Ground-state energy in 6 dimensions of matter with the Yukawa repulsion exp(−6r)/r

Identical classical particles lie in 6 dimensions at mean density 1, with the pair energy v(r) = exp(−6r)/r. Bound e₀, the infimum of the energy per particle e over all periodic configurations, with any cell and any number of particles in it.

Bounds are rounded outwards (lower ones down, upper ones up). Gaps come from the printed bounds, and shares of the slack are rounded so that they add up.

The potential is a mixture of Gaussians, v = ∫ exp(−τr²) dμ with dμ = exp(−9/τ) dτ/√(πτ). Each is positive and has a positive transform, so it contributes at least the larger of 0 and [(π/τ)³ − 1]/2. So split v at τ = π into the narrow part s and the wide part w, with ŵ(k) = ∫₀^π (π/τ)³ exp(−π²k²/τ) dμ. Poisson summation gives
e = b + ½ Σ n s(r) + ½ Σ m ŵ(k),
where n is the mean number of partners at distance r, m ≥ 0 is the Bragg intensity at |k| > 0 (1 for each reciprocal vector of a lattice), and transforms use exp(−2πik·x). Both sums are nonnegative, as in Onsager's argument, so e₀ ≥ b = [ŵ(0) − w(0)]/2 ≈ (0.0319085 − 0.0139014)/2, which rounds down to 0.0090035.

The lowest six of 8 crystals, with both sums taken over all shells and their tails bounded:
crystal | first two r (n) | ½ Σ n s | first two k (m) | ½ Σ m ŵ | e, at most
E₆ | 1.29 (72), 1.825 (270) | 0.003033 | 1.265 (54), 1.55 (72) | 0.001653 | 0.013690
E₆* | 1.265 (54), 1.55 (72) | 0.003093 | 1.29 (72), 1.825 (270) | 0.001638 | 0.013735
D₆⁺ | 1.225 (32), 1.414 (60) | 0.003277 | 1.225 (32), 1.414 (60) | 0.001727 | 0.014008
D₆ | 1.26 (60), 1.782 (252) | 0.003446 | 1.122 (12), 1.375 (64) | 0.001897 | 0.014347
D₆* | 1.122 (12), 1.375 (64) | 0.0038044 | 1.26 (60), 1.782 (252) | 0.0018172 | 0.014626
A₆ | 1.203 (42), 1.701 (210) | 0.0042865 | 1.089 (14), 1.406 (42) | 0.0022807 | 0.015571

The sums can't both be small. For any radial Schwartz function g, Σ n g(r) − Σ m ĝ(k) = ĝ(0) − g(0), so g ≤ s and ĝ ≥ −ŵ give Cohn and Kumar's bound e₀ ≥ b + [ĝ(0) − g(0)]/2. One shell, the same in r and k, satisfies this identity for every cubic in x = πr² times e⁻ˣ if 2x² − 15x + 20 = 0 and n = m = eˣ/((2/3)x − 1). The larger root is x = 5.766, so r = 1.3547 and n = 112.2. A cubic can thus gain at most (112.2/2)(4.328×10⁻⁵ + 2.449×10⁻⁵), which rounds up to 0.00381. With x = πr² and y = πk², the transform takes x, x², x³ times e⁻ˣ to 3 − y, 12 − 8y + y², 60 − 60y + 15y² − y³ times e⁻ʸ. So
g = (0.0005707 + 0.001042x + 0.001356x² − 0.000198x³) e⁻ˣ has
ĝ = (0.0080887 − (1×10⁻⁵)y − 0.001614y² + 0.000198y³) e⁻ʸ.
Interval arithmetic proves both inequalities for this pair, which gains 0.003759: e₀ ≥ 0.01276.

Optimized polynomials, verified in the same way. Gaps are relative to the upper bound. The shells (uncertified) are the first with a weight over 0.001 in the relaxed optimum, the cheapest n, m ≥ 0 that obey Poisson's formula to that degree. No configuration need have them.
degree | r (n) | k (m) | lower bound | gap | seconds
3 | 1.355 (112) | 1.355 (112) | 0.012806 | 6.5% | 0.07
7 | 1.321 (89), 2 (670) | 1.321 (89), 2 (670) | 0.013244 | 3.3% | 0.1
11 | 1.317 (86.1), 1.957 (518) | 1.316 (86.1), 1.957 (518) | 0.013301 | 2.8% | 0.1
19 | 1.315 (85.3), 1.943 (470) | 1.315 (85.3), 1.943 (470) | 0.013317 | 2.7% | 0.2
31 | 1.315 (85.3), 1.942 (467) | 1.315 (85.3), 1.942 (467) | 0.013318 | 2.7% | 0.2
So 0.013318 ≤ e₀ ≤ 0.013690.

On the E₆ crystal, the slack n (s − g)/2 or m (ŵ + ĝ)/2 of the last g is shared as 7.0% at r = 1.29, 13.5% at r = 1.825, 2.9% at r = 2.235, 19.1% at k = 1.265, 53.0% at k = 1.55, 1.6% at k = 2.001 and 2.9% farther out.

With the g of degree 31, Σ n (s − g) is at most twice the gap of 0.000372 in any configuration at least as good as the best crystal here. For r ≤ 1.05, s − g ≥ 0.00039, so a particle averages at most 2.0 partners there, where an ideal gas has 6.9.